Temple and Schur bounds for Mn₂Fe as a triangle

Site 1 is Fe³⁺ (s = 5/2); sites 2, 3 are Mn²⁺ (s = 5/2). H = Σ J Sᵢ·Sⱼ over 3 bonds (model values, cm⁻¹):
J = 22 on 1–2
J = 20 on 1–3
J = 7 on 2–3
Bound E(S), the lowest energy of total spin S, and find the ground state's spin.

Bounds are rounded outwards (lower ones down, upper ones up), and the squared elements w and the terms of Schur's sum are rounded up. Errors and differences come from the printed numbers.

With S(…) summing spins, H is H₀ = 7 S₂·S₃ + 20 S₁·S(2,3) plus V = 2 S₁·S₂. If S(2,3) has spin a, H₀ has Kambe's levels ε = −6.5 a(a+1) + 10 S(S+1) − 148.75. Also 2 S₁·S₂ ≥ −2×(5/2)×(5/2 + 1) = −17.5.

By Weyl, a sector's nth level is at least its nth ε − 17.5; ρ is this bound for n = 2. Its first Kambe state has ⟨H⟩ = η ≥ E, where each bond of V adds J × projection factors × the dot product of the groups it joins. V's squared elements w to other states follow from 6j symbols, and only nonzero ones are listed. Temple gives E ≥ η − Σw/(ρ − η) if η < ρ. The Schur complement gives E ≥ L if L < ρ and Σ w/(ε − 17.5 − L) ≤ η − L.

S = 5/2, 6 multiplets: a = 5 at ε = −256.25, 4 at −191.25, 3 at −139.25, 2 at −100.25, …
  η = −256.25 + 2×(1/2)×(−15) = −271.25, and ρ = −208.75.
  To a = 4 at −191.25: w = 2²×275/144 < 7.6389
  Temple: E ≥ −271.25 − 7.6389/62.5 ≥ −271.373.
  Schur: L = −271.372 works, as 7.6389/62.622 ≤ 0.12199 ≤ 0.122.

S = 3/2, 4 multiplets: a = 4 at ε = −241.25, 3 at −189.25, 2 at −150.25, 1 at −124.25.
  η = −241.25 + 2×(1/2)×(−25/2) = −253.75, and ρ = −206.75.
  To a = 3 at −189.25: w = 2²×75/28 < 10.72
  Temple: E ≥ −253.75 − 10.72/47 ≥ −253.979.
  Schur: L = −253.977 works, as 10.72/47.227 ≤ 0.227 ≤ 0.227.

Diagonalization certifies −271.359272 ≤ E(5/2) ≤ −271.359271. Errors from that upper end, relative to η − E ≈ −271.25 + 271.359271 = 0.109271, with Schur and Ritz keeping the lowest Kambe states exactly:
  Weyl: ≥ −273.75 (2188%)
  Temple: ≥ −271.373 (13%)
  1 state: ≥ −271.372 (12%), ≤ −271.25 (100%)
  2 states: ≥ −271.359303 (0.029%), ≤ −271.35895 (0.29%)
  3 states: ≥ −271.359272 (<0.01%), ≤ −271.359270 (<0.01%)
Second-order perturbation theory, −271.25 − 7.6389/65 ≈ −271.3675, is too low by 7.5% of η − E.

For other spins Weyl gives E(1/2) ≥ −236.75 from a = 3, E(7/2) ≥ −203.75 from a = 5, E(9/2) ≥ −113.75 from a = 5, and no less for the rest. So S = 5/2 is lowest, by between −253.977 + 271.359271 = 17.382271 and −253.75 + 271.359272 = 17.609272 cm⁻¹.